Bounds on the spread of a 10σ hole in HMgBr

HMgBr is linear, in the order H–Mg–Br along z. It has Mg–H = 1.68 Å and Mg–Br = 2.36 Å. Ĥ is the Coulomb Hamiltonian of 10 electrons (38 more are frozen) in 9 orbitals: 10σ² 11σ² 12σ² 5π⁴ of Hartree–Fock (RHF) in cc-pVDZ, and the 4 virtual combinations closest to the ANO-RCC-MB space. Its rounded integrals define a finite-basis problem, not the continuum one. Energies are in eV, with totals counted from E(RHF) = −2772.645 Eh. The Fock levels are 10σ −26.25 (88% on Br), 11σ −12.43 (67% on Br), 12σ −11.07 (46% on H), 5π −10.91 (96% on Br), 6π 2.12 (96% on Mg), 13σ 3.20 (74% on Mg) and 14σ 11.34 (63% on Mg). Percentages are uncertified weights of orbitals on atoms and, below, of vectors in excitations i → a of the RHF determinant (only the largest are listed).

ψ is the lowest of 1436 ¹A₁ states (in C₂v). An electron is suddenly removed from 10σ. Bound the probability F(t) that the ion is left less than t above ψ, from k Lanczos steps on the normalized hole state. Their diagonal and off-diagonal elements a_k and b_k are fixed by its first 2k energy moments (ψ comes from an untimed, verified diagonalization). Bounds are rounded outwards. Widths are taken from the printed bounds; other table entries, intermediate steps and diagnostics use unrounded values.

The 10σ spin orbital has occupation 0.9993, and its hole spreads over 2308 ²A₁ states with mean a₁ = 26.464, against Koopmans' 26.25. The variance, b₁² = 3.804², is 37% 10σ 5π → 6π, 18% 10σ 12σ → 13σ and 14% 10σ² → 13σ. By Cantelli, F(22) ≤ 3.804²/(3.804² + 4.464²) ≈ 0.421 and F(34) ≥ 7.536²/(3.804² + 7.536²) ≈ 0.796.

With a₂ = 42.589 and b₂ = 9.863, the orthonormal polynomials at t = 28 are p₁ = 1.536/3.804 = 0.4038 and p₂ = (−14.589×0.4038 − 3.804)/9.863 = −0.9830. So a line at 28 can hold at most 1/(1 + 0.4038² + 0.9830²) ≈ 0.470. It does so when the Lanczos matrix is extended to 3×3 with the diagonal element 28 − 9.863×0.4038/(−0.9830) ≈ 32.1, which gives the rounded weights 0.5095 at 24.1, 0.4696 at 28 and 0.0209 at 49. By the Chebyshev–Markov–Stieltjes inequalities, its weight below t, without and with that line, encloses the true one: F(28) is in [0.509, 0.980]. No gap is needed.

The chain goes on with (a, b) = (51.6, 18.1), (50.4, 23.8), …, and 32 steps take 160 ms. The table bounds F(t), and its last row the most that any cell of a fine partition of the energy axis can hold:
t | k = 1 | k = 2 | k = 4 | k = 8 | k = 16 | k = 32
22 | [0, 0.421] | [0, 0.151] | [0, 0.059] | [0, 0.045] | [0, 0.033] | [0, 0.017]
24 | [0, 0.705] | [0, 0.473] | [0, 0.322] | [0, 0.237] | [0.001, 0.195] | [0.016, 0.133]
25 | [0, 0.872] | [0, 0.808] | [0, 0.774] | [0.001, 0.691] | [0.004, 0.608] | [0.047, 0.293]
26 | [0, 0.986] | [0.015, 0.971] | [0.106, 0.949] | [0.159, 0.943] | [0.203, 0.938] | [0.361, 0.931]
27 | [0.019, 1] | [0.257, 0.977] | [0.464, 0.958] | [0.592, 0.948] | [0.680, 0.943] | [0.872, 0.932]
28 | [0.139, 1] | [0.509, 0.980] | [0.661, 0.964] | [0.763, 0.952] | [0.830, 0.945] | [0.911, 0.933]
30 | [0.463, 1] | [0.751, 0.983] | [0.810, 0.972] | [0.868, 0.957] | [0.904, 0.948] | [0.924, 0.938]
34 | [0.796, 1] | [0.883, 0.991] | [0.894, 0.985] | [0.918, 0.970] | [0.931, 0.960] | [0.935, 0.956]
any one line | ≤ 1 | ≤ 0.97 | ≤ 0.93 | ≤ 0.92 | ≤ 0.89 | ≤ 0.84

Diagonalization (uncertified) finds the main lines 0.076 at 23.53 (47% 11σ 5π → 6π), 0.12 at 25.30 (21% 11σ 12σ 5π → 6π 13σ), 0.70 at 25.83 (69% 10σ hole) and 0.015 at 41.09 (25% 10σ 11σ → 13σ). The widest interval left, at t = 26, is 0.17 eV from the line at 25.83. By k = 32, at least 16% of the 10σ hole is provably outside its strongest line.

For each hole, the same bounds on F at a window's two ends bound the weight in it:
hole | occupation | a₁ | b₁ | k | heaviest Ritz line | window | weight in it
10σ | 0.999 | 26.46 | 3.80 | 32 | 0.830 at 25.78 | 24 to 28 | [0.779, 0.917]
11σ | 0.993 | 12.68 | 3.18 | 32 | 0.921 at 11.91 | 10 to 14 | [0.924, 0.925]
12σ | 0.984 | 11.44 | 3.79 | 32 | 0.912 at 10.35 | 8 to 12 | [0.918, 0.920]
5π | 0.998 | 11.09 | 3.22 | 32 | 0.943 at 10.38 | 8 to 12 | [0.942, 0.944]